Confining the equilibrium size of ³A₁′ in two electrons on three charges 3/4 (equilateral triangle)

Two electrons move in the continuum around fixed point charges: X(1), X(2) and X(3) form an equilateral triangle of side R. In atomic units Ĥ = h₁ + h₂ + 1/r₁₂ + C/R, with h = −∇²/2 − (3/4)/r_X(1) − (3/4)/r_X(2) − (3/4)/r_X(3). Here C/R is the centres' exact repulsion, so C is 3·(9/16)/1 = 1.6875. The point group is D3h, with X(1) at (0.58, 0, 0)R, X(2) at (−0.29, 0.50, 0)R and X(3) at (−0.29, −0.50, 0)R. E(R) is the lowest level in ³A₁′ (totally symmetric). Where is its minimum, with the shape held fixed?

Bounds are rounded outwards (lower ones down, upper ones up), and each chord's constant term comes from its rounded slope. Gaps and the percentage come from the printed numbers, and the gaps are rounded up.

At each size, h is replaced by certified lower bounds on its levels, and 1/r₁₂ by the smaller (Q r₁₂ Q)⁻¹ on a set Q of orbital pairs. That is Bazley's lower bound on E, and it also gives a ρ below the next level. A normalized ψ of K correlated Gaussians gives the upper bound λ, with residual r = (Ĥ − λ)ψ. For a shift c that makes Ĥ + c positive, (Ĥ − E)(Ĥ − ρ)/(Ĥ + c) ≥ 0. This weighted form of Temple's inequality puts E within the gap μ(ρ + c)/(ρ − λ) of λ, for a certified μ ≥ ⟨r|(Ĥ + c)⁻¹|r⟩, rounded up far enough to cover the rounding of λ. An uncertified scan with a small basis locates the well and guides the choice of sizes. At R = 2.55, where ρ = −0.448 and c = 2.169:

K | λ | weighted gap
8 | −0.4972 | 0.00137·1.721/0.0492 ≤ 0.0480
16 | −0.49773 | 0.000263·1.721/0.04973 ≤ 0.00911
32 | −0.497844 | 2.87×10⁻⁵·1.721/0.049844 ≤ 0.000991
64 | −0.497854 | 3.16×10⁻⁶·1.721/0.049854 ≤ 0.000110
128 | −0.4978557 | 4.94×10⁻⁷·1.721/0.0498557 ≤ 0.0000171
256 | −0.49785585 | 8.06×10⁻⁸·1.721/0.04985585 ≤ 0.00000279

The well's lowest upper bound is U = −0.49785585, at R = 2.55. Other sizes, each with its own c, can do with fewer Gaussians where they lie well above that:

R | Bazley | ρ | K | λ | weighted gap | best lower bound L | seconds
1.1 | −0.2348 | −0.152 | 8 | −0.2329 | 0.000855·3.214/0.0809 ≤ 0.0340 | −0.2348 | 14
2 | −0.4840 | −0.424 | 8 | −0.4823 | 0.00130·2.003/0.0583 ≤ 0.0447 | −0.4840 | 12
2.4 | −0.4981 | −0.444 | 128 | −0.4970601 | 4.22×10⁻⁷·1.783/0.0530601 ≤ 0.0000142 | −0.4970743 | 57
2.51 | −0.4988 | −0.448 | 256 | −0.49780938 | 1.04×10⁻⁷·1.75/0.04980938 ≤ 0.00000366 | −0.49781304 | 190
2.535 | −0.4988 | −0.448 | 256 | −0.49785131 | 8.25×10⁻⁸·1.737/0.04985131 ≤ 0.00000288 | −0.49785419 | 180
2.55 | −0.4989 | −0.448 | 256 | −0.49785585 | 8.06×10⁻⁸·1.721/0.04985585 ≤ 0.00000279 | −0.49785864 | 150
2.56 | −0.4989 | −0.448 | 256 | −0.49785058 | 7.77×10⁻⁸·1.723/0.04985058 ≤ 0.00000269 | −0.49785327 | 170
2.59 | −0.4988 | −0.449 | 256 | −0.49779631 | 1.21×10⁻⁷·1.71/0.04879631 ≤ 0.00000425 | −0.49780056 | 150
2.72 | −0.4980 | −0.449 | 128 | −0.4969651 | 6.37×10⁻⁷·1.661/0.0479651 ≤ 0.0000221 | −0.4969872 | 46
3.3 | −0.4868 | −0.459 | 16 | −0.4856 | 0.000386·1.52/0.0266 ≤ 0.0221 | −0.4868 | 15
5.5 | −0.4286 | −0.425 | 8 | −0.4255 | 0.00310·1.439/0.0005 ≤ 8.9218 | −0.4286 | 14
12 | −0.4057 | −0.389 | 8 | −0.4036 | 0.00179·1.601/0.0146 ≤ 0.1963 | −0.4057 | 11

Scaling lengths by R turns R²Ĥ into a kinetic energy plus R times a fixed potential, so R²E is concave and lies above its chords. Between sizes a and b, R²(E − U) is therefore at least its own chord less |U|(R − a)(b − R). Give each size with L > U the reach w = R√((L − U)/|U|), rounded down. By Cauchy–Schwarz, E stays above U between two sizes whose reaches add up to more than the step between them:

R | L − U | w | w + next w, against the step
1.1 | 0.26305585 | 0.799 | 1.132 > 0.9
2 | 0.01385585 | 0.333 | 0.428 > 0.4
2.4 | 0.00078155 | 0.095 | 0.1182 > 0.11
2.51 | 0.00004281 | 0.0232 | 0.02782 > 0.025
2.535 | 0.00000166 | 0.00462 | —
2.55 | −0.00000279 | no reach | —
2.56 | 0.00000258 | 0.00582 | 0.03302 > 0.03
2.59 | 0.00005529 | 0.0272 | 0.1402 > 0.13
2.72 | 0.00086865 | 0.113 | 0.604 > 0.58
3.3 | 0.01105585 | 0.491 | 2.541 > 2.2
5.5 | 0.06925585 | 2.05 | 7.21 > 6.5
12 | 0.09215585 | 5.16 | —

For small R, uniting the centres and dropping the electrons' repulsion (1s 2s, charge 9/4) gives E ≥ −3.1640625 + 1.6875/R, which is at least −0.36 up to R = 0.6. Its reach there is 0.315, and 1.114 > 0.5 joins it to R = 1.1. Over R ≤ 12, then, E is lowest between R = 2.535 and 2.56 (±0.49%), which proves a local minimum. The chords there, rounded down to R²E ≥ 3.22314417 − 2.53351764R and 3.24104703 − 2.54053837R, keep E above −0.4978611 and −0.4978589, so that minimum is in [−0.4978611, −0.49785585]. Reaching R = 12 from there costs at least 0.09215585. The minimum is at least 0.0646389 above separated centres with one 1s electron on a charge 3/4 and one 1s electron on another charge 3/4 (−9/32 − 9/32 = −0.5625). Bazley's bounds alone first exceed U at R = 2 and 3.3, going outwards.